Classical Heisenberg spins on the edge-centred cubic lattice, with J₁, J₂, J₃ and J₃″

The infinite edge-centred cubic lattice consists of the integer points (x, y, z) with no odd coordinate (type A) or one (type B), with metric R² = x² + y² + z². Each site has a classical unit vector S in three dimensions, and H = Σ J Sᵢ·Sⱼ, counting each pair once, with couplings labelled by symmetry class.

class | R² | example | pairs per site
1 | 1 | (0,0,0) to (1,0,0), A–B | 3/2
2 | 2 | (1,0,0) to (0,1,0), B–B | 3
3 | 4 | (0,1,0) to (2,1,0), B–B, no site at its midpoint | 3/2
3″ | 4 | (−1,0,0) to (1,0,0), B–B, a site at its midpoint | 3/4

Bound the ground-state energy per site, E₀, for (J₁, J₂, J₃, J₃″) = (5, 5, 3, 1), (5, 1, 3, −2), (−5, 3, 1, −1) and (−4, −1, 1, 1).

Decimal bounds are rounded outwards (lower ones down, upper ones up). Gaps come from the printed bounds.

The Luttinger–Tisza method relaxes |S| = 1 on every site to ⟨|S|²⟩ = 1 on average. The energy is then a quadratic form in Fourier modes, so E₀ ≥ min λ(k), where λ is the lowest eigenvalue of Λ = ½ Σ J e^(ik·r), summed over the separations r from one sublattice to another. Here k·r = ux + vy + wz, and the sublattices are those of (0,0,0), (0,0,1), (0,1,0) and (1,0,0). The nonzero upper entries are
Λ₁₂ = J₁ cos w
Λ₁₃ = J₁ cos v
Λ₁₄ = J₁ cos u
Λ₂₂ = J₃(cos 2u + cos 2v) + J₃″ cos 2w
Λ₂₃ = 2J₂ cos v cos w
Λ₂₄ = 2J₂ cos u cos w
Λ₃₃ = J₃(cos 2u + cos 2w) + J₃″ cos 2v
Λ₃₄ = 2J₂ cos u cos v
Λ₄₄ = J₃(cos 2v + cos 2w) + J₃″ cos 2u

Symmetric points of the zone, with some exact eigenvalues, are:
k₁ = (0°, 0°, 0°): 2J₃ + J₃″ − 2J₂ (×2), and two more
k₂ = (90°, 0°, 0°): J₃″ − 2J₂, 2J₃ − J₃″, and two more
k₃ = (90°, 90°, 0°): −J₃″ (×2), and two more
k₄ = (90°, 90°, 90°): −2J₃ − J₃″ (×3), 0

For (5, 5, 3, 1), in terms of each class's mean C = ⟨Sᵢ·Sⱼ⟩, the energy per site is E = (15/2)C₁ + 15C₂ + (9/2)C₃ + (3/4)C₃″ ≥ −111/4. A squared sum of the spins a, b, c, … of a cluster is never negative, and averaging it over the cluster's symmetry images constrains these means. Brackets give the classes of its pairs. Elaborate squares can do better than simple ones, but are listed only where they match the best bound from λ.
On the tetrahedron a (0,0,0), b (1,0,0), c (0,1,0), d (0,0,1) [ab, ac, ad in class 1; bc, bd, cd in 2], ⟨|a + b + c + d|²⟩ = 4 + 6C₁ + 6C₂, so L₁ = 2 + 3C₁ + 3C₂ ≥ 0.
On the square a (1,0,0), b (0,1,0), c (2,1,0), d (1,2,0) [ab, ac, bd, cd in 2; ad, bc in 3], ⟨|a + b + c + d|²⟩ = 4 + 8C₂ + 4C₃, so L₂ = 1 + 2C₂ + C₃ ≥ 0.
On a (−1,0,0), b (0,0,0), c (1,0,0), d (0,1,0), e (0,0,1) [ab, bc, bd, be in 1; ad, ae, cd, ce, de in 2; ac in 3″], ⟨|a + 2b + c + d + e|²⟩ = 8 + 16C₁ + 10C₂ + 2C₃″, so L₃ = 4 + 8C₁ + 5C₂ + C₃″ ≥ 0.
On the sites of L₃, L₄ = ⟨|a + b + c + d + e|²⟩ = 5 + 8C₁ + 10C₂ + 2C₃″ ≥ 0. So E + 279/32 = (3/4)L₁ + (9/2)L₂ + (9/16)L₃ + (3/32)L₄ ≥ 0.
In floating point, λ = −3, −9, −8.0902, −7 at the symmetric points. The least found is −9, at k₂. That is weaker than the bound so far. The eigenvector at (90°, 0°, 0°) would need |S|² = (0, 2, 2, 0) on the sublattices.
Lyons and Kaplan fix ⟨|S|²⟩ on each type of site, so a shift of Λ’s diagonal that sums to zero costs unit spins nothing. Adding −207/100 on A and 69/100 on B lifts the least λ to −8.3139, at k₃. A grid of N steps along each reciprocal period misses at most B(2π/N)²/8, where B sums bounds on Λ's second derivatives in those phases. With B = 87/4, the grid N = 8192 (refined only where needed, in interval arithmetic) has the least λ = −8.3139, and so proves E₀ ≥ −8.3140, in 2 s.
Coplanar spins at azimuth k·r + φ on the site at r (one φ for each sublattice), with k = (98.5°, 81.5°, 81.5°), φ = (0°, 180°, 180°, 0°), all at polar angle 90° (as whenever none is given), have C = (−0.14781, 0.02185, −0.95630, −0.95630) and E ≤ −5.8014. Noncoplanar spins, optimized in the 32-site cell with periods (4,0,0), (0,4,0), (0,0,4) (directions not listed), have C = (−0.41666, −0.23959, −0.52081, 1) and E ≤ −8.3124. So −8.3140 ≤ E₀ ≤ −8.3124. Relative to the size of the upper bound, the gaps were 234% (bonds), 4.9% (squares) and 0.019% (Lyons–Kaplan).

For (5, 1, 3, −2), E = (15/2)C₁ + 3C₂ + (9/2)C₃ − (3/2)C₃″ ≥ −33/2.
On the sites of L₂, ⟨|a − b − c + d|²⟩ = 4 − 8C₂ + 4C₃, so L₅ = 1 − 2C₂ + C₃ ≥ 0.
On the sites of L₁, L₆ = ⟨|2a + b + c + d|²⟩ = 7 + 12C₁ + 6C₂ ≥ 0. So E + 83/8 = (3/8)L₅ + (5/8)L₆ + (33/8)(1 + C₃) + (3/2)(1 − C₃″) ≥ 0.
Here λ = −5.5394, −7.0711, −10.4031, −4 at the symmetric points. The least found is −10.4031, at k₃. That is weaker than the bound so far. The eigenvector at (90°, 90°, 0°) would need |S|² = (0.75, 3.25, 0, 0) on the sublattices.
Adding −5/3 on A and 5/9 on B lifts the least λ to −10.3301, at k₃. With B = 51/4, the grid N = 8192 has the least λ = −10.3301, and so proves E₀ ≥ −10.3302, in 0.3 s.
Coplanar spins with k = (114.6°, 65.4°, −65.4°), φ = (0°, 180°, 180°, 0°) have C = (−0.41628, 0.17329, −0.65342, −0.65342) and E ≤ −4.5624. Coplanar spins with k = (0°, 90°, 0°), φ = (0°, 180°, 0°, 180°) and polar angles (61.9°, 92°, 180°, 92°) have C = (−0.75569, 0.35660, 0.33415, 1) and E ≤ −4.5942. Noncoplanar spins, optimized in the 16-site cell with periods (2,2,2), (2,−2,2), (−2,2,2) (directions not listed), have C = (−0.57735, 0, −1, 1) and E ≤ −10.3301. So −10.3302 ≤ E₀ ≤ −10.3301. The gaps were 60% (bonds), 0.43% (squares) and 0.00097% (Lyons–Kaplan, all from the grid and rounding).

For (−5, 3, 1, −1), E = −(15/2)C₁ + 9C₂ + (3/2)C₃ − (3/4)C₃″ ≥ −75/4.
On the sites of L₁, ⟨|b + c + d − a|²⟩ = 4 − 6C₁ + 6C₂, so L₇ = 2 − 3C₁ + 3C₂ ≥ 0.
On the sites of L₁, L₈ = ⟨|b + c + d − 2a|²⟩ = 7 − 12C₁ + 6C₂ ≥ 0. So E + 7 = (3/2)L₂ + (3/2)L₇ + (1/4)L₈ + (3/4)(1 − C₃″) ≥ 0.
Here λ = −5, −7, −6.7202, −1 at the symmetric points. The least found is −7, at k₂. The eigenvector at (90°, 0°, 0°) would need |S|² = (0, 2, 2, 0) on the sublattices.
Adding −57/100 on A and 19/100 on B lifts the least λ to −6.8139, at k₃. With B = 63/4, the grid N = 8192 has the least λ = −6.8139, and so proves E₀ ≥ −6.8140, in 1 s.
Coplanar spins with k = (0°, 0°, 0°), φ = (0°, 0°, 94.8°, −94.8°) have C = (0.27755, −0.38445, 1, 1) and E ≤ −4.7916. Coplanar spins with k = (0°, 90°, 0°), φ = (0°, 180°, 180°, 0°) and polar angles (180°, 85.9°, 180°, 85.9°) have C = (0.28567, −0.37759, 0.33674, 1) and E ≤ −5.7857. Noncoplanar spins, optimized in the 32-site cell with periods (4,0,0), (0,4,0), (0,0,4) (directions not listed), have C = (0.41666, −0.23959, −0.52081, 1) and E ≤ −6.8124. So −6.8140 ≤ E₀ ≤ −6.8124. The gaps were 175% (bonds), 2.8% (squares) and 0.023% (Lyons–Kaplan).

For (−4, −1, 1, 1), E = −6C₁ − 3C₂ + (3/2)C₃ + (3/4)C₃″ ≥ −45/4.
On (−1,0,0), (0,0,0), (1,0,0) [ab, bc in 1; ac in 3″], ⟨|2b − a − c|²⟩ = 6 − 8C₁ + 2C₃″, so L₉ = 3 − 4C₁ + C₃″ ≥ 0. So E + 27/4 = (3/2)L₅ + (3/4)L₉ + 3(1 − C₁) ≥ 0.
Here λ = −7.4462, −6.1789, −4.5311, −3 at the symmetric points. The least found is −7.4462, at k₁. That is weaker than the bound so far. The eigenvector at (0°, 0°, 0°) would need |S|² in about the ratio 1 : 0.39 : 0.39 : 0.39 on the sublattices.
Adding 21/4 on A and −7/4 on B lifts the least λ to −27/4, at k₁.
Collinear spins with k = (0°, 0°, 0°), φ = (0°, 0°, 0°, 0°) have C = (1, 1, 1, 1) and E = −27/4. So E₀ = −27/4. The gaps were 67% (bonds) and 0 (squares).